Two protons and six neutrons in the 0g9/2 shell with a quadrupole force: bounds on the lowest T = 2 level

Two protons and six neutrons occupy one j = 9/2 orbit, a finite basis of 20 states. In MeV,
H = −n₀ − 0.88 n₁ − 0.65 n₂ − 0.35 n₃ − 0.02 n₄ + 0.29 n₅ + 0.48 n₆ + 0.48 n₇ + 0.18 n₈ − 0.55 n₉,
where n_J counts the pairs of angular momentum J = 0, …, 9 (isospin 1 for even J, 0 for odd). The pair energies are those of a pure quadrupole–quadrupole attraction, rounded. Bound E, the lowest of the 518 levels with isospin T = 2 and any total spin I.

Bounds are rounded outwards (lower ones down, upper ones up), and the certificate's collected terms down. Gaps and percentages come from the printed numbers.

⟨H⟩ depends only on the mean n_J ≥ 0, so minimizing it under any conditions that every state obeys bounds E from below. There are 8·7/2 = 28 pairs, so E ≥ 28·(−1) = −28. Written as a sum over pairs, T² fixes Y = n₀ + n₂ + n₄ + n₆ + n₈ at T(T + 1)/2 + 3·8·6/8 = 21. These sum rules give −27.16, at n₀ = 21 and n₁ = 7.

The square of the rank-k multipole operator (k = 1, …, 9) can't be negative. Recoupled into pairs, it is G_k = 8 + 2 Σ R_k(J) n_J ≥ 0, with R_k(J) = −10(−1)^J{9/2 9/2 J; 9/2 9/2 k} (a 6j symbol). The isovector one (k ≥ 1) is G′_k = 24 + 2 (Σ_(J even) − 3 Σ_(J odd)) R_k(J) n_J ≥ 0. The SO(5) quasi-spin Casimir gives n₀ = [(8 − v)(18 − v)/4 + t(t + 1) − 6]/10 at seniority v and reduced isospin t. State counting allows (v, t) = (0, 0), (2, 1), (4, 2), (4, 1) and (4, 0), with n₀ = 3, 2, 7/5, 1 and 4/5, and two more, down to 1/5, so 1/5 ≤ n₀ ≤ 3.

Of these 20 inequalities the minimum violates nine. Each step imposes the violated one that raises the bound most. Only the closest runners-up are named, and bounds come from the unrounded minima.
1. G₁ = 8 − (198 n₀ + 190 n₁ + 174 n₂ + 150 n₃ + 118 n₄ + 78 n₅ + 30 n₆ − 26 n₇ − 90 n₈ − 162 n₉)/99 is −47.4 there. Imposing G₁ ≥ 0 gives E ≥ −15.71, at n₀ = 53/4, n₈ = 31/4 and n₉ = 7. In its place, G₃ (which was −45) would give −16.45, G₉ (which was −23) would give −17.22 and G′₉ (which was −52) would give −17.92.
2. G₉ = 8 − (92378 n₀ − 75582 n₁ + 50388 n₂ − 27132 n₃ + 11628 n₄ − 3876 n₅ + 969 n₆ − 171 n₇ + 19 n₈ − n₉)/46189 is −18.5 there. Imposing G₉ ≥ 0 gives E ≥ −10.67, at n₀ ≈ 7.71, n₁ ≈ 4.53, n₈ ≈ 13.29 and n₉ ≈ 2.47. In its place, G₃ (which was −22) would give −10.81, G′₃ (which was −22) would give −12.41 and n₀ ≤ 3 would give −12.90.
3. G₃ = 8 − (6006 n₀ + 4550 n₁ + 2093 n₂ − 555 n₃ − 2429 n₄ − 2709 n₅ − 1120 n₆ + 1568 n₇ + 2940 n₈ − 1764 n₉)/3003 is −26 there. Imposing G₃ ≥ 0 gives E ≥ −8.56, at n₁ ≈ 1.50, n₂ ≈ 8.39, n₄ ≈ 5.16, n₈ ≈ 7.45 and n₉ ≈ 5.50. In its place, G′₉ (which was −14) would give −10.01.
4. G′₁ = 24 − (198 n₀ − 570 n₁ + 174 n₂ − 450 n₃ + 118 n₄ − 234 n₅ + 30 n₆ + 78 n₇ − 90 n₈ + 486 n₉)/99 is −8.5 there. Imposing G′₁ ≥ 0 gives E ≥ −7.67, at n₁ ≈ 2.10, n₂ ≈ 6.84, n₄ ≈ 6.11, n₈ ≈ 8.04 and n₉ ≈ 4.90. In its place, G₈ (which was −0.93) would give −8.45.
5. G₈ = 8 + (4862 n₀ − 2210 n₁ − 884 n₂ + 2380 n₃ − 2108 n₄ + 1156 n₅ − 425 n₆ + 103 n₇ − 15 n₈ + n₉)/2431 is −1.74 there. Imposing G₈ ≥ 0 gives E ≥ −7.62, at n₁ ≈ 1.43, n₂ ≈ 7.40, n₃ ≈ 0.749, n₄ ≈ 5.41, n₈ ≈ 8.19 and n₉ ≈ 4.82. In its place, n₀ ≥ 1/5 would give −7.65.
6. G₄ = 8 + (2574 n₀ + 1534 n₁ + 39 n₂ − 1041 n₃ − 1051 n₄ − 51 n₅ + 984 n₆ + 664 n₇ − 1116 n₈ + 324 n₉)/1287 is −0.98 there. Imposing G₄ ≥ 0 gives E ≥ −7.60, at n₀ ≈ 0.414, n₁ ≈ 1.73, n₂ ≈ 6.42, n₃ ≈ 0.410, n₄ ≈ 6.08, n₈ ≈ 8.09 and n₉ ≈ 4.86. In its place, n₀ ≥ 1/5 would give −7.61.
Now all 20 hold, and G₉ is no longer tight. For a certificate, subtract the conditions with rounded multipliers, collect terms, and give all 28 pairs the lowest coefficient:
H ≥ H − 0.2354 G₁ − 0.3151 G₃ − 0.1112 G′₁ − 0.04219 G₈ − 0.0228 G₄ − 0.7735 (Y − 21)
≥ 8.6507 − 0.5801 n₀ − 0.5799 n₁ − 0.5801 n₂ − 0.5799 n₃ − 0.5801 n₄ − 0.0908 n₅ − 0.3161 n₆ + 0.6567 n₇ − 0.5801 n₈ − 0.5802 n₉
≥ 8.6507 − 28·0.5802 ≥ −7.60.
Leaving out one group at a time, the linear program falls to −12.19 without the odd-rank G_k, to −8.45 without the G′_k and to −7.65 without the even-rank G_k, and can spare seniority.

Trial states in this sector bound E from above. The one of seniority 0, with n_J ≈ 3.00, 0.38, 2.05, 0.89, 3.68, 1.40, 5.32, 1.91, 6.95, 2.42, gives E ≤ −1.25. The best T = 2 vector in 606 determinants (30 ms), with n_J ≈ 1.80, 0.61, 3.64, 1.44, 4.29, 0.81, 4.06, 0.70, 7.20, 3.44, gives E ≤ −3.37. The best vector's excess of 4.23 MeV over −7.60 comes from the certificate's terms (multiplier times value in the unrounded state), led by 0.2641·4.06 for n₆ (25%), 0.1112·8.76 for G′₁ (23%), 1.2369·0.700 for n₇ (20%), 0.3151·1.52 for G₃ (11%) and 0.4894·0.811 for n₅ (9%). The other 12% is rounding and smaller terms.

For O of the form a†a†a† (T1) or a†a†a (T2), the three-body terms of O†O + OO† ≥ 0 cancel, which leaves 49 matrix conditions on the n_J, of size ≤ 10. Step 6 violates 23, above all T2 at rank 3/2 and isospin 1/2. That one implies 45 n₀ + 8 n₁ + 2 n₃ + 34 n₅ + 83 n₆ + 17 n₇ − 57 n₈ + 34 n₉ ≥ 0, where step 6 has −263, and this cut alone gives −6.93. With all 49, a minimum (uncertified) has n_J ≈ 1.34, 0.85, 4.47, 1.36, 4.77, 0.46, 3.11, 0.38, 7.31, 3.96.
conditions | E ≥ | gap | time
sum rules | −27.16 | 477% | <1 ms
linear program | −7.60 | 85% | 2 ms
+ T1 | −6.25 | 58% | 20 ms
+ T2 | −4.62 | 25% | 50 ms
Gaps to the upper bound are shares of the 4.99 MeV of binding below 1.62, the mean energy of all T = 2 states. So −4.62 ≤ E ≤ −3.37 MeV, with the lower bound from the T2 row, whose own certificate isn't printed.

At fixed I, Σ J(J + 1) n_J is fixed too, and each spin gets its own two lower bounds and upper bound. Here are eight of them.
I | levels | linear program | + T1, T2 | E ≤
0 | 10 | −7.60 | −4.62 | −3.37
1 | 13 | −7.58 | −4.56 | −1.66
2 | 32 | −7.54 | −4.55 | −3.09
3 | 32 | −7.48 | −4.48 | −2.16
4 | 47 | −7.41 | −4.39 | −2.77
5 | 44 | −7.31 | −4.27 | −2.02
6 | 52 | −7.20 | −4.12 | −2.45
7 | 45 | −7.06 | −3.92 | −1.61
The lowest T = 2 level lies at or below −3.37. Run on all 21 possible spins, listed or not, the linear program leaves I ≤ 18 for it, the least bound among the rest being −2.99 at I = 19. Adding T1 and T2 leaves I ≤ 9, the least bound among the rest being −3.13 at I = 10.